The equation of state of the t–Jz model on the distorted diamond chain

Spin-½ electrons move on an infinite one-dimensional lattice with sites A, B and C in each cell, and the operators c are projected so that no site is doubly occupied. Each cell's bonds, with the far end's cell offset in brackets, are of two types:
  α (strong sides): A–B, C–A(1), with t = 1, Jz = 0.2
  β (weak sides): A–C, B–A(1), with t = 0.7, Jz = 0.1
Coordination numbers are 4 for A, and 2 for B and C.

  H = Σ_bonds [−t T_ij + Jz(Sᶻ_i Sᶻ_j − (1/4) n_i n_j)],

with T_ij = Σ_σ (c†_iσ c_jσ + h.c.), n_i = n_i↑ + n_i↓ and S_i the spin at i. Let e(n) be the ground-state energy per site at n electrons per site. What do bounds on it prove about the chemical potential, the charge gap at n = 1/3 and phase separation?

Bounds are rounded outwards (lower ones down, upper ones up), the lines' intercepts down and trial values Φ up; a tiny safety margin can shift even round values. Percentages come from the printed numbers.

Lower bounds come from Anderson's argument. In a symmetry-averaged state equivalent terms have equal means, so one cell of H − μ Σ n_i has the same mean as any cluster operator h with the same total coefficient for each type of term. That mean is at least the lowest level of h over all particle numbers. The equivalent sites are B ~ C. The coefficients are optimized on the sites A0 B0 C0 A1 B1, and then on A0 B0 C0 A1 B1 C1 A2 B2 C2, in 8 s a point. Sites are named by position, so B1 is site B of cell 1. Upper bounds are from matrix-product states of bond dimension up to 56. The gap between the two is given relative to the energy that the upper bound gains over uncorrelated sites, filled at random.

At n = 1/3, with sites numbered from 1 as listed, the coefficients on five sites, at μ = −1.23, round to
  h = −0.61 T_12 − 0.85 T_34 − 0.54 T_45 − 0.52 T_13 − 0.88 T_24 + 0.12 Sᶻ_1 Sᶻ_2 + 0.11 Sᶻ_3 Sᶻ_4 + 0.17 Sᶻ_4 Sᶻ_5 + 0.08 Sᶻ_1 Sᶻ_3 + 0.12 Sᶻ_2 Sᶻ_4 + 0.02 n_1 n_2 + 0.05 n_3 n_4 − 0.17 n_4 n_5 + 0.07 n_1 n_3 − 0.12 n_2 n_4 + 0.42 n_1 + 0.81 n_4 + 1.09 n_2 + 0.93 n_3 + 0.44 n_5.
With 0, 1, 2, … electrons the lowest levels are about 0.00, −0.720, −0.720, −0.19, 1.20, 3.39. The proved minimum gives e ≥ [−0.7203 − 1.23]/3 = −0.6501.

The table's other lower bounds, including all those on 9 sites, come from separate certificates that are not shown. Unless stated otherwise, what follows uses the better lower bound in each row. Each certificate holds at every density, as a line of slope μ below e(n).
n | lower bound, 5 sites | lower bound, 9 sites | upper bound | uncorrelated sites | gap | the better bound's line
1/9 | −0.2672 | −0.2672 | −0.2564 | −0.0006 | 4.2% | −0.0001 − 2.404n
1/6 | −0.4007 | −0.3776 | −0.3667 | −0.0014 | 3.0% | −0.0573 − 1.922n
1/3 | −0.6501 | −0.6064 | −0.5868 | −0.0056 | 3.4% | −0.3494 − 0.771n
4/9 | −0.7193 | −0.6554 | −0.6312 | −0.0099 | 3.9% | −0.5666 − 0.2n
1/2 | −0.7172 | −0.6533 | −0.6345 | −0.0125 | 3.0% | −0.7093 + 0.112n
2/3 | −0.6477 | −0.6082 | −0.6009 | −0.0222 | 1.3% | −1.0649 + 0.685n
7/9 | −0.5344 | −0.4966 | −0.4760 | −0.0302 | 4.6% | −1.5241 + 1.321n
5/6 | −0.4471 | −0.4128 | −0.4007 | −0.0347 | 3.3% | −1.7753 + 1.635n
8/9 | −0.3314 | −0.3172 | −0.3073 | −0.0395 | 3.7% | −2.0186 + 1.914n
Exactly, e(0) = 0.

Since e is convex, its slopes on either side of n lie between those of any chords to a lower and a higher density. The best chords give:
  n = 1/9: μ ≥ (−0.2672 − 0)/(1/9) ≥ −2.41 and μ ≤ (−0.3667 + 0.2672)/(1/18) ≤ −1.79
  n = 1/6: μ ≥ (−0.3776 + 0.2564)/(1/18) ≥ −2.19 and μ ≤ (−0.5868 + 0.3776)/(1/6) ≤ −1.25
  n = 1/3: μ ≥ (−0.6064 + 0.3667)/(1/6) ≥ −1.44 and μ ≤ (−0.6312 + 0.6064)/(1/9) ≤ −0.22
  n = 4/9: μ ≥ (−0.6554 + 0.5868)/(1/9) ≥ −0.62 and μ ≤ (−0.6009 + 0.6554)/(2/9) ≤ 0.25
  n = 1/2: μ ≥ (−0.6533 + 0.6312)/(1/18) ≥ −0.40 and μ ≤ (−0.6009 + 0.6533)/(1/6) ≤ 0.32
  n = 2/3: μ ≥ (−0.6082 + 0.6345)/(1/6) ≥ 0.15 and μ ≤ (−0.4760 + 0.6082)/(1/9) ≤ 1.19
  n = 7/9: μ ≥ (−0.4966 + 0.6009)/(1/9) ≥ 0.93 and μ ≤ (−0.3073 + 0.4966)/(1/9) ≤ 1.71
  n = 5/6: μ ≥ (−0.4128 + 0.4760)/(1/18) ≥ 1.13 and μ ≤ (−0.3073 + 0.4128)/(1/18) ≤ 1.90
  n = 8/9: μ ≥ (−0.3172 + 0.4007)/(1/18) ≥ 1.50
The charge gap at n = 1/3, the jump of the slope, is at most −0.22 + 1.44 = 1.22. Chords cannot show that it is positive.

If two densities coexist, e is linear between them. That rules out these pairs, and any that enclose them:
  0 and 1/6: mixed with weights 1/3 and 2/3, they have energy at least −0.2518, but e(1/9) ≤ −0.2564;
  1/9 and 1/3: mixed with weights 3/4 and 1/4, they have energy at least −0.3520, but e(1/6) ≤ −0.3667;
  1/6 and 4/9: mixed with weights 2/5 and 3/5, they have energy at least −0.5443, but e(1/3) ≤ −0.5868;
  1/3 and 2/3: mixed with weights 1/2 and 1/2, they have energy at least −0.6073, but e(1/2) ≤ −0.6345;
  1/2 and 7/9: mixed with weights 2/5 and 3/5, they have energy at least −0.5593, but e(2/3) ≤ −0.6009;
  2/3 and 8/9: mixed with weights 1/2 and 1/2, they have energy at least −0.4627, but e(7/9) ≤ −0.4760.

At a given μ the density minimizes e − μn. A line a + sn and a trial value Φ of e − μn then require a + (s − μ)n ≤ Φ.
  At μ = −1.5 the state with n = 1/6 reaches −0.1167, so n ≥ (−0.1167 + 0.0573)/(−1.922 + 1.5) ≥ 0.14 and n ≤ (−0.1167 + 0.3494)/(−0.771 + 1.5) ≤ 0.32.
  At μ = −0.5 the state with n = 1/3 reaches −0.4201, so n ≥ (−0.4201 + 0.3494)/(−0.771 + 0.5) ≥ 0.26 and n ≤ (−0.4201 + 0.7093)/(0.112 + 0.5) ≤ 0.48.
  At μ = 0 the state with n = 1/2 reaches −0.6345, so n ≥ (−0.6345 + 0.3494)/(−0.771) ≥ 0.36 and n ≤ (−0.6345 + 1.0649)/0.685 ≤ 0.63.
  At μ = 1 the state with n = 2/3 reaches −1.2675, so n ≥ (−1.2675 + 1.0649)/(0.685 − 1) ≥ 0.64 and n ≤ (−1.2675 + 1.5241)/(1.321 − 1) ≤ 0.80.